Certified bond orders and charges of a C₁₁H₁₁ anion with one hexagon in the Pariser–Parr–Pople model

The neutral parent is C₁₁H₁₁, with the SMILES [CH2]c1cc(C=C)cc(C=C)c1. Its 11 carbons, numbered in that order, have one π orbital each, and the 11 bonds are 1–2–3–4–5–6, 7–8–9–10, 2–11, 4–7 and 8–11. The Hamiltonian is H = −t Σ hᵢⱼ + U Σ nᵢ↑nᵢ↓ + Σ Vᵢⱼ(nᵢ − 1)(nⱼ − 1), where hᵢⱼ = Σσ (c†ᵢσ cⱼσ + h.c.) hops along a bond. Here t = 2.4 eV and U = 11.26 eV. The geometry is idealized as flat, with bonds of 1.4 Å, regular rings, radial bonds from the rings and 120° angles in the chains; 7–4–5–6 and 7–8–9–10 are trans. The last sum has each pair of atoms once. At r Å apart, Vᵢⱼ is Ohno's form U/√(1 + (Ur/14.4)²) rounded to 0.01 eV, which at the shortest distances gives 7.59 eV at 1.40 Å, 5.25 eV at 2.425 Å and 4.68 eV at 2.80 Å.

Consider the lowest state of this finite lattice model with 12 π electrons and total spin S = Sᶻ = 0, or the equal mixture if there are several. We bound its expectation values of 12 local operators X, such as h₅₆, n₁, n₅↑n₅↓ and S₅·S₆. A bond's order is ⟨hᵢⱼ⟩/2.

Bounds are rounded outwards (lower ones down, upper ones up, after a tiny safety margin that can shift even round values). Ratios and percentages come from the printed numbers.

The Hückel levels are ±5.454, ±3.883, ±3.582, ±1.872, ±1.483 and 0 eV, so 12 free electrons close a shell below a gap of 1.483 eV. Atom by atom, the frontier orbitals are (0.76, 0, −0.38, 0, 0, 0, 0.38, 0, 0, 0, −0.38) at 0 eV and (0, 0, 0.43, −0.26, −0.26, 0.43, 0, 0.26, 0.26, −0.43, −0.43) at 1.483 eV. A Lanczos vector of spin 0 over 213,444 determinants shows that the lowest singlet has ⟨H⟩ ≤ −14.2716 eV, against −12.6710 eV for the best determinant found, a correlation energy of 1.6006 eV. So that singlet's ⟨X⟩ lies between the least and greatest values over all moments that obey its ceiling on ⟨H⟩, make ⟨A†B⟩ a positive semidefinite matrix, and have ⟨A†Z⟩ = 0 for Z = Σnᵢ − 12 and the total Sᶻ and S⁺. They are also invariant under spin rotations and the symmetry (3↔11, 4↔8, 5↔9, 6↔10). A and B run over 1, cᵢσ, nᵢ, nᵢ↑nᵢ↓, cᵢ↑cᵢ↓ and the spins Sᵢ and the families below, together with adjoints, spin-rotated images and i ↔ j.

level | added | moments | ⟨H⟩ ≥ | room under the ceiling | room/correlation energy | seconds for all X
1 | nᵢ↓cᵢ↑ on the 11 atoms | 316 | −18.9368 | 4.6652 | 291% | 4.7
2 | c†ᵢσ cⱼσ′ and cᵢσ cⱼσ′ on the 11 bonds | 672 | −16.0504 | 1.7788 | 111% | 20
3 | Sᶻᵢcⱼ↑ + S⁻ᵢcⱼ↓ on the 11 bonds; nᵢcⱼ↑ on the 11 bonds | 1416 | −15.1851 | 0.9135 | 57% | 110
4 | stationarity conditions, ⟨[H, A†B]⟩ = 0, true of any eigenstate, for A and B of the form cᵢ↑ or nᵢ↓cᵢ↑ | 1522 | −15.1843 | 0.9127 | 57% | 130

Each end of each interval on ⟨X⟩ has its own verified certificate.

X | free electrons | level 1 | level 2 | level 3 | level 4 | symmetry-averaged trial state
h₁₂ | 1.262 | [−0.94, 2.01] | [0.04, 1.92] | [0.464, 1.815] | [0.465, 1.742] | 1.409
h₂₃ | 1.054 | [−0.28, 1.42] | [0.32, 1.39] | [0.494, 1.297] | [0.538, 1.297] | 0.897
h₃₄ | 1.279 | [−0.18, 1.92] | [0.55, 1.70] | [0.701, 1.590] | [0.701, 1.581] | 1.307
h₄₅ | 0.804 | [−0.42, 1.79] | [0.16, 1.49] | [0.296, 1.317] | [0.300, 1.315] | 0.714
h₅₆ | 1.827 | [0.24, 2.01] | [0.85, 1.97] | [1.148, 1.936] | [1.148, 1.927] | 1.734
h₅₆ − h₄₅ | 1.023 | [−1.22, 2.27] | [−0.44, 1.74] | [−0.053, 1.583] | [−0.050, 1.573] | 1.020
n₁ | 1.571 | [0.25, 2.01] | [0.64, 1.91] | [0.834, 1.792] | [0.987, 1.610] | 1.404
n₅ | 1.000 | [0.35, 1.74] | [0.58, 1.47] | [0.677, 1.292] | [0.882, 1.156] | 0.960
n₁↑n₁↓ | 0.617 | [−0.01, 1.01] | [−0.01, 0.91] | [0.010, 0.797] | [0.035, 0.670] | 0.438
n₅↑n₅↓ | 0.250 | [−0.01, 0.77] | [0.01, 0.53] | [0.041, 0.386] | [0.081, 0.320] | 0.165
S₄·S₅ | −0.061 | [−0.65, 0.65] | [−0.41, 0.18] | [−0.290, 0.061] | [−0.289, 0.061] | −0.068
S₅·S₆ | −0.313 | [−0.72, 0.72] | [−0.62, −0.07] | [−0.570, −0.184] | [−0.567, −0.188] | −0.430

No level proves that bond 5–6 has a higher order than 4–5, that the interaction lowers ⟨n₅↑n₅↓⟩, that the interaction lowers ⟨S₅·S₆⟩, that atom 1 has a negative π charge or that atom 5 has a positive π charge, as in the trial state. Subtracting level 4's intervals of h₅₆ and h₄₅ would give [−0.167, 1.627], 1.11 times as wide as bounding the difference itself. Stationarity narrows the intervals by 0.3% for S₄·S₅ up to 55% for n₅.

A worse trial state raises the ceiling. At level 3 the interval for h₄₅ then grows like this:

ceiling raised by | room | interval | width/√room
0 | 0.9135 | [0.296, 1.317] | 1.1
0.9 | 1.8135 | [0.068, 1.490] | 1.1
3 | 3.9135 | [−0.321, 1.721] | 1.0
10 | 10.9135 | [−1.108, 1.988] | 0.94

From the first row to the third, the width goes as the room to the power 0.48, near the ½ expected if the least energy at fixed ⟨X⟩ is quadratic in ⟨X⟩.